The mixture A₅B₂ in a three-dimensional trap, with Gaussian forces

Five bosons A of mass 1 and two bosons B of mass 4 move in ℝ³, each with p²/2m + ½mx² (ħ = ω = 1). A pair at distance r has V = 0.2 exp(−r²/4) for AA, V = −0.8 exp(−r²/4) for AB and V = 0 for BB. E is the ground-state energy.

Bounds, including those on the pairs' levels, are rounded outwards (lower ones down, upper ones up). The gap and percentages come from the printed numbers.

The total mass is 5 + 8 = 13. Post's identity makes H − 3/2 a sum of pair terms ½wp² + ½kr² + V, with k = mm′/13 and w = (m + m′)²/(13mm′). Bazley's projection certifies their levels.
pair | number | k | w | √(wk) | first order | level ≥
AA | 10 | 1/13 | 4/13 | 0.15385 | 0.2308 + 0.1089 | 0.3322
AB | 10 | 4/13 | 25/52 | 0.3846 | 0.5769 − 0.5320 | 0.0171
BB | 1 | 16/13 | 4/13 | 0.61538 | 0.9231 + 0 | 0.9230
So E ≥ 1.5 + 10 × 0.3322 + 10 × 0.0171 + 0.9230 = 5.9160.

The internal kinetic energy of A₅ and B₂ can be reshared, since any normalized mix of pᵢ − P/N, pⱼ − P′/N′ and two species' relative momentum is conjugate to r, with P and P′ their total momenta. A share s from N bosons of total mass M gives like pairs w = 4s/M, and n unlike pairs √w = Σ√(s(N − 1)²/Mn) + √((M + M′)²/13MM′n). A gives 0.15 (was 5/13) to AA and 0.85 (was 8/13) to AB; B gives 0.52 (was 5/13) to AB and 0.48 (was 8/13) to BB (0.28 s to optimize).
pair | w, rounded down | √(wk) | first order | level ≥
AA | 0.15 × 4/5 ≥ 0.12000 | 0.09608 | 0.1441 + 0.1330 | 0.2675
AB | [√(0.85 × 8/25) + √(0.52 × 1/80) + √(13/400)]² ≥ 0.61220 | 0.4340 | 0.6510 − 0.5085 | 0.1148
BB | 0.48 × 1/2 ≥ 0.24000 | 0.54349 | 0.8152 + 0 | 0.8152
Now E ≥ 1.5 + 10 × 0.2675 + 10 × 0.1148 + 0.8152 = 6.1382.

From above take exp(−½Σar²), with a = 0.062 for AA, 0.4 for AB and 1.3 for BB. A pair has ⟨r²⟩ = (3/2)R and ⟨exp(−r²/4)⟩ = (1 + R/4)^(−3/2), where R is its resistance in a network of conductances a. Modes within A have stiffness 5 × 0.062 + 2 × 0.4 = 1.11 and within B have stiffness 5 × 0.4 + 2 × 1.3 = 4.6. Energies are rounded up.
pair | R | (3/4)a(1/m + 1/m′) | (3/4)kR | ⟨V⟩ | all such pairs
AA | 2/1.11 ≈ 1.801802 | 0.093000 | 0.103951 | 0.114493 | 3.114440
AB | (4/5)/1.11 + (1/2)/4.6 + 1/4.000 ≈ 1.0794164 | 0.375000 | 0.249097 | −0.559061 | 0.650360
BB | 2/4.6 ≈ 0.4347826 | 0.487500 | 0.401338 | 0 | 0.888838
With the centre of mass, E ≤ 6.1537.

So 6.1382 ≤ E ≤ 6.1537. The gap 0.0155 is 0.23% of the trial state's Σ|⟨V⟩| = 6.74, and resharing closed 93% of Post's. Gaussians of the unrounded widths overshoot the reshared levels by totals of 0.0089 for AA, 0.0061 for AB and 0.0001 for BB, leaving 0.0004 for the trial state's extra kinetic energy and rounding. Attraction wins, as E is below the free 10.5.

Changing only AB gives:
V for AB | A's share to AB | Post | reshared | upper
0.8 exp(−r²/4) | 0.53 | 16.452 | 16.482 | 16.523
−0.4 exp(−r²/4) | 0.8 | 8.779 | 8.895 | 8.908
−1.6 exp(−r²/4) | 0.91 | −0.091 | 0.385 | 0.407